The magnetization curve of a spin-½ Heisenberg strip with two sites, one pentagon and one hexagon per cell

Each cell n ∈ ℤ has spins aₙ and bₙ of length ½ (ħ = 1), and

H = H₀ − h Sᶻ_total, with H₀ = Σₙ [1.5 aₙ·aₙ₊₁ + aₙ·bₙ₊₁ + bₙ·aₙ₊₂].

Bound M, the ground state's Sᶻ per cell, for h ≥ 0.

Bounds on energies, M and h are rounded outwards (lower ones down, upper ones up). Widths come from the printed bounds.

Let e(h) be the ground-state energy per cell. At h = 2.4, the translates of

K = 0.42 a₁·a₂ + 0.66 a₂·a₃ + 0.42 a₃·a₄ + 0.9 a₁·b₂ + 0.1 a₂·b₃ + 0.1 b₁·a₃ + 0.9 b₂·a₄ − 0.72 aᶻ₁ − 0.48 aᶻ₂ − 0.48 aᶻ₃ − 0.72 aᶻ₄ − 0.08 bᶻ₁ − 2.24 bᶻ₂ − 0.08 bᶻ₃

add up to H. The lowest sectors of K begin at −1.901 for total Sᶻ = −½ (35 states), −1.997 for ½ (35), −2.043 for 3/2 (21) and −2.046 for 5/2 (7). So e(2.4) ≥ −2.046.

Below, L ≤ e comes in the same way from clusters of up to nine spins, with the best added operator that cancels between translates. These are separate certificates, which are not printed, and L(2.4) = −2.021 improves on the bound from K. A matrix-product state with ⟨H₀⟩ ≤ ε and magnetization m (both rounded safely) gives e ≤ U = ε − hm, rounded up. Reversing all spins shows that M ≥ 0 for h > 0. A ground state at h is a trial state at h′, so (h′ − h)M ≤ U(h) − L(h′), and the best h′ on each side gives the last column. A cluster certificate proves M = 1 for h > 4.001.

h | ε | m | U | L | proved M
0 | −1.0919 | 0 | −1.0919 | −1.173 | within ±0.24
0.4 | −1.0634 | 0.125 | −1.1134 | −1.203 | 0 to 0.36
0.8 | −0.9777 | 0.2647 | −1.1894 | −1.276 | 0.02 to 0.50
1.2 | −0.753 | 0.5 | −1.353 | −1.394 | 0.19 to 0.55
1.6 | −0.753 | 0.5 | −1.553 | −1.582 | 0.39 to 0.59
2 | −0.66 | 0.5511 | −1.7622 | −1.789 | 0.46 to 0.64
2.4 | −0.5575 | 0.5977 | −1.9919 | −2.021 | 0.51 to 0.68
2.8 | −0.4349 | 0.6448 | −2.2403 | −2.267 | 0.56 to 0.72
3.2 | −0.2806 | 0.6962 | −2.5084 | −2.528 | 0.60 to 0.76
3.6 | −0.0631 | 0.7599 | −2.7987 | −2.812 | 0.67 to 0.82
4 | 0.87501 | 1 | −3.12499 | −3.12501 | 0.78 to 1
4.4 | 0.875 | 1 | −3.525 | −3.525 | 1

The trial states stay at m ≈ 1/2 (1/2 of saturation) from h = 1.2 to 1.6, but with U − L up to 0.041 there, M is held only loosely. The trial state at h = 1.2 has, averaged over n, ⟨aᶻₙ⟩ = 0.045, ⟨bᶻₙ⟩ = 0.455, ⟨aₙ·aₙ₊₁⟩ = −0.385, ⟨aₙ·bₙ₊₁⟩ = −0.088 and ⟨bₙ·aₙ₊₂⟩ = −0.088.

At h = 1.6, the rows 1.2 and 2.4 give (−1.394 + 1.553)/0.4 ≤ M ≤ (−1.553 + 2.021)/0.8. That interval depends on the cluster (a run of sites in the order a₁, b₁, a₂, …) as follows. The row a₁…a₄ beats the −2.046 of K on the same cluster, because K has only simple weights and no other added operator.

best of up to three clusters of each length, by the sum of both L | L(1.2) | L(2.4) | M(1.6) | width, as a part of saturation | time
a₁…a₃ | −1.695 | −2.101 | 0 to 0.69 | 69% | 0.06 s
a₁…b₃ | −1.599 | −2.087 | 0 to 0.67 | 67% | 0.09 s
a₁…a₄ | −1.472 | −2.028 | 0.20 to 0.60 | 40% | 0.1 s
a₁…b₄ | −1.415 | −2.023 | 0.34 to 0.59 | 25% | 0.4 s
first table (up to 9 spins) | −1.394 | −2.021 | 0.39 to 0.59 | 20% | 3 s

The rounded table can't prove an exactly flat plateau, but it limits how wide one can be. A state of magnetization M has ⟨H₀⟩ ≥ L + hM for every row of the first table. To be a ground state it must lie at or below every trial energy, which is possible only between the fields listed here for chosen values of M.

M | ⟨H₀⟩ ≥ | lowest h | highest h
0 | −1.173 | 0 | (−0.9777 + 1.173)/0.2647 ≤ 0.74
1/2 | −0.782 | (−0.782 + 0.9777)/(0.5 − 0.2647) ≥ 0.83 | (−0.5575 + 0.782)/(0.5977 − 0.5) ≤ 2.30